Temple and Schur bounds for Fe₄ as a three-armed star

All 4 sites are Fe³⁺ (s = 5/2). H = Σ J Sᵢ·Sⱼ over 3 bonds (model values, cm⁻¹):
J = 24 on 1–2, 1–4
J = 15 on 1–3
Bound E(S), the lowest energy of total spin S, and find the ground state's spin.

Bounds are rounded outwards (lower ones down, upper ones up), and the squared elements w and the terms of Schur's sum are rounded up. Errors and differences come from the printed numbers.

With S(…) summing spins, H is H₀ = 24 S₁·S(2,3,4) plus V = −9 S₁·S₃. If S(2,4) and S(2,3,4) have spins a and b, H₀ has Kambe's levels ε = −12 b(b+1) + 12 S(S+1) − 105. Also −9 S₁·S₃ ≥ −9×(5/2)×(5/2) = −56.25.

By Weyl, a sector's nth level is at least its nth ε − 56.25; ρ is this bound for n = 2. Its first Kambe state has ⟨H⟩ = η ≥ E, where each bond of V adds J × projection factors × the dot product of the groups it joins. V's squared elements w to other states follow from 6j symbols, and only nonzero ones are listed. Temple gives E ≥ η − Σw/(ρ − η) if η < ρ. The Schur complement gives E ≥ L if L < ρ and Σ w/(ε − 56.25 − L) ≤ η − L.

S = 5, 21 multiplets: (a, b) = (5, 15/2) at ε = −510, (4, 13/2) at −330, (5, 13/2) at −330, (3, 11/2) at −174, …
  η = −510 − 9×(1/3)×(−85/4) = −446.25, and ρ = −386.25.
  To (5, 13/2) at −330: w = 9²×200/63 < 257.15
  Temple: E ≥ −446.25 − 257.15/60 ≥ −450.54.
  Schur: L = −450.27 works, as 257.15/64.02 ≤ 4.0168 ≤ 4.02.

S = 4, 24 multiplets: (a, b) = (4, 13/2) at ε = −450, (5, 13/2) at −450, (3, 11/2) at −294, (4, 11/2) at −294, …
  η = −450 − 9×(5/13)×(−75/4) = −20025/52, between −385.097 and −385.096. The lowest ε is degenerate, so Weyl's E ≥ −506.25 stands.

S = 3, 24 multiplets: (a, b) = (3, 11/2) at ε = −390, (4, 11/2) at −390, (5, 11/2) at −390, (2, 9/2) at −258, …
  η = −390 − 9×(5/11)×(−65/4) = −14235/44, between −323.523 and −323.522. The lowest ε is degenerate, so Weyl's E ≥ −446.25 stands.

S = 6, 15 multiplets: (a, b) = (5, 15/2) at ε = −366, (4, 13/2) at −186, (5, 13/2) at −186, (3, 11/2) at −30, …
  η = −366 − 9×(1/3)×(−61/4) = −320.25, and ρ = −242.25.
  To (5, 13/2) at −186: w = 9²×374/63 < 480.9
  Temple: E ≥ −320.25 − 480.9/78 ≥ −326.42.
  Schur: L = −326 works, as 480.9/83.75 ≤ 5.743 ≤ 5.75.

Diagonalization certifies −447.96502 ≤ E(5) ≤ −447.96501. Errors from that upper end, relative to η − E ≈ −446.25 + 447.96501 = 1.71501, with Schur and Ritz keeping the lowest Kambe states exactly:
  Weyl: ≥ −566.25 (6897%)
  Temple: ≥ −450.54 (150%)
  1 state: ≥ −450.27 (134%), ≤ −446.25 (100%)
  3 states: ≥ −447.976 (0.64%), ≤ −447.932 (1.9%)
  6 states: ≥ −447.96508 (<0.01%), ≤ −447.96460 (0.024%)
With the true second level, about −299.59, in place of ρ, Temple's formula would give −446.25 − 257.15/146.66 ≈ −448.003, an error of 2.2%.

For other spins Weyl gives E(2) ≥ −386.25 from (2, 9/2), E(1) ≥ −326.25 from (1, 7/2), E(0) ≥ −266.25 from (0, 5/2), and no less for the rest. That leaves S = 4 and 5 open. With every sector diagonalized, E(5) ≤ −447.96501 and any other spin has E ≥ −405.725, so 5 is lowest, by at least 42.24001 cm⁻¹.